Electrons at fillings 1/6, 3/10 and 4/9 of the n = 3 Landau level, in an inversion layer

Spin-polarized electrons on the infinite plane are confined to the n = 3 Landau level, with ν particles per flux quantum. Lengths are in magnetic lengths ℓ, and energies in e²/ℓ. The Coulomb law is averaged over a frozen Fang–Howard profile of density ∝ z² exp(−z/0.4). The pair potential v(r) has the transform v̂(k) = (2π/k)(8 + 3.6k + 0.48k²)/(8(1 + 0.4k)³). The level's form factor is F = 1 − (3/2)x + (3/8)x² − (1/48)x³, with x = k². We bound ε, the least interaction energy per particle less the uniform mean field, in this projected model.

Bounds are rounded outwards: lower ones and their terms down, and upper ones (the trial states' energies) up. Gaps and percentages come from the printed numbers.

The guiding centres Rⱼ have a structure factor s = ⟨|Σⱼ exp(ik·Rⱼ)|²⟩/N ≥ 0, averaged over angles and without the mean density's peak. Write x = k² and [f] = ∫s f exp(−x/2) dx. A particle has on average aₘ = 2ν − 2(−1)ᵐ + [Lₘ] ≥ 0 partners of relative angular momentum m, with Laguerre's Lₘ(x). The statistics make aₘ = 0 for even m. With U = (1 − (3/2)x + (3/8)x² − (1/48)x³)² v̂/(4π), ε = ε₀ + [U]/2, where ε₀ = −½∫U exp(−x/2) dx = −0.22575, rounded down. Since s ≥ 0, any W ≤ U has [W] ≤ [U]. A certificate is a W whose moment the constraints bound from below. Interval arithmetic proves each inequality for all x > 0.

Those are the pair constraints. For three-fermion operators O, ⟨O†O + OO†⟩ ≥ 0 gives matrix conditions on the same unknowns. T2 is for a pair with odd m and a hole with angular momentum j about it, up to some m + j. Its diagonal is aₘ/4 + [ψ] ≥ 1, where ψ = 2(i!/(i + l)!) xˡ Lᵢ⁽ˡ⁾(x)² exp(−x/2), i = min(m, j) and l = |m − j|. T1 is for three particles, up to some total angular momentum, and starts with 3a₁ + a₃ ≥ 16 − 16/(3ν).

ν = 1/6.
W = 0.0234L₀ + 0.0073L₂ + 0.0042L₃ + 0.0104L₄ + 0.0091L₅ + 0.0136L₆ + 0.0048L₇ = 0.0728 − 0.2295x + 0.4781x²/2 − 0.5768x³/6 + 0.4279x⁴/24 − 0.1915x⁵/120 + 0.0472x⁶/720 − 0.0048x⁷/5040 ≤ U

x | 0.5 | 0.8 | 2 | 3.9 | 7 | 9.7 | 15
U | 0.05255 | 0.00028 | 0.07191 | 0.01368 | 0.1692 | 0.3128 | 1.570
W | 0.00686 | −0.00023 | 0.03921 | 0.01362 | 0.1209 | 0.3121 | 0.7277

So [W] = 0.0732 − 0.1456ν + 0.0042a₃ + 0.0091a₅ + 0.0048a₇, and ε ≥ −0.22575 + 0.02446 = −0.20129.

ν = 3/10.
W = 0.0117L₀ + 0.0078L₂ + 0.0045L₄ + 0.0028L₅ + 0.0095L₆ + 0.0026L₇ = 0.0389 − 0.1228x + 0.2599x²/2 − 0.327x³/6 + 0.252x⁴/24 − 0.1144x⁵/120 + 0.0277x⁶/720 − 0.0026x⁷/5040 ≤ U

x | 0.5 | 0.8 | 2 | 4.9 | 7 | 10.7 | 15
U | 0.05255 | 0.00028 | 0.07191 | 0.00317 | 0.1692 | 0.2159 | 1.570
W | 0.00380 | −0.00008 | 0.01699 | 0.00304 | 0.1426 | 0.2144 | 1.204

So [W] = 0.0562 − 0.0778ν + 0.0028a₅ + 0.0026a₇, and ε ≥ −0.22575 + 0.01643 = −0.20932.

ν = 4/9. Use T2 for m = 5 and j = 1, with ψ = (1/60)x⁴(5 − x)² exp(−x/2). The optimum with pair constraints alone violates it, with a₅/4 + [ψ] = 0.554.
W = 0.0082L₀ + 0.0059L₂ + 0.0032L₄ + 0.00095L₅ + 0.0083L₆ + 0.0019L₇ + 0.0038ψ = 0.02845 − 0.09245x + 0.199x²/2 − 0.2548x³/6 + 0.19895x⁴/24 − 0.09065x⁵/120 + 0.0216x⁶/720 − 0.0019x⁷/5040 + 0.0038ψ ≤ U

x | 0.5 | 0.8 | 2 | 4.8 | 7 | 11.1 | 15
U | 0.05255 | 0.00028 | 0.07191 | 0.00145 | 0.1692 | 0.1590 | 1.570
W | 0.00235 | −0.00011 | 0.01550 | 0.00123 | 0.1351 | 0.1572 | 1.205

So [W] = 0.0493 − 0.0569ν + 0.0019a₇ + 0.0038(a₅/4 + [ψ] − 1), and ε ≥ −0.22575 + 0.01200 = −0.21375.

Upper bounds come from Hartree–Fock states. Uniform occupation gives νε₀, and each density wave adds its direct energy less its exchange.

State | ν = 1/6 | ν = 3/10 | ν = 4/9
uniform occupation | −0.0376 | −0.0677 | −0.1003
stripes | −0.1640 (period 7.2) | −0.1841 (period 7.1) | −0.1961 (period 7.2)
triangular Wigner crystal | −0.1759 | −0.1724 | −0.1875
triangular crystal of 2-particle bubbles | −0.1764 | −0.1865 | −0.1848
triangular crystal of 3-particle bubbles | −0.1434 | −0.1918 | −0.1939
triangular crystal of 4-particle bubbles | −0.0973 | −0.1807 | −0.1973
triangular crystal of 5-particle bubbles | – | −0.1598 | −0.1944

Optimized lower bounds follow, first from the pair constraints up to a given m, and last with one group of them left out.

Constraints | ν = 1/6 | ν = 3/10 | ν = 4/9 | Time
s ≥ 0 alone | −0.2258 | −0.2258 | −0.2258 | –
m ≤ 1 | −0.2258 | −0.2258 | −0.2258 | 0.06 s
m ≤ 3 | −0.2258 | −0.2258 | −0.2258 | 0.06 s
m ≤ 5 | −0.2258 | −0.2258 | −0.2258 | 0.06 s
m ≤ 7 | −0.2011 | −0.2092 | −0.2146 | 0.1 s
m ≤ 11 | −0.1936 | −0.2076 | −0.2144 | 0.1 s
m ≤ 15 | −0.1935 | −0.2075 | −0.2144 | 0.2 s
m ≤ 19 | −0.1935 | −0.2075 | −0.2144 | 0.2 s
pairs and T1 to 15 | −0.1935 | −0.2075 | −0.2099 | 0.3 s
pairs and T2 to 4 | −0.1935 | −0.2072 | −0.2144 | 0.3 s
pairs and T2 to 10 | −0.1934 | −0.2042 | −0.2093 | 0.6 s
pairs and T1 to 15 and T2 to 16 | −0.1931 | −0.2036 | −0.2081 | 1.8 s
m ≤ 19 without the statistics' zeros | −0.1935 | −0.2076 | −0.2144 | –
m ≤ 19 without aₘ ≥ 0 | −0.2098 | −0.2124 | −0.2151 | –

With gaps relative to the best trial state's gain over uniform occupation:
At ν = 1/6, −0.1931 ≤ ε ≤ −0.1764 (12%); T1 and T2 close 2.3% of the gap that pairs leave.
At ν = 3/10, −0.2036 ≤ ε ≤ −0.1918 (9.5%); T1 and T2 close 25% of the gap that pairs leave.
At ν = 4/9, −0.2081 ≤ ε ≤ −0.1973 (11%); T1 and T2 close 37% of the gap that pairs leave.

The first amplitudes at the relaxations' optima are uncertified, and 0 means under 0.0005.

m | 1 | 3 | 5 | 7
pseudopotential Vₘ | 0.301 | 0.265 | 0.240 | 0.209
ν = 1/6: aₘ with pair constraints | 0.34 | 0 | 0 | 0
with T1 and T2 | 0.36 | 0 | 0 | 0
in the best trial state | 1.00 | 0 | 0.005 | 0.03
ν = 3/10: aₘ with pair constraints | 1.76 | 0 | 0 | 0
with T1 and T2 | 1.46 | 0.37 | 0 | 0
in the best trial state | 1.50 | 0.54 | 0.23 | 0.62
ν = 4/9: aₘ with pair constraints | 1.96 | 1.62 | 0 | 0
with T1 and T2 | 1.95 | 1.15 | 0.88 | 0.78
in the best trial state | 1.85 | 1.22 | 1.22 | 1.36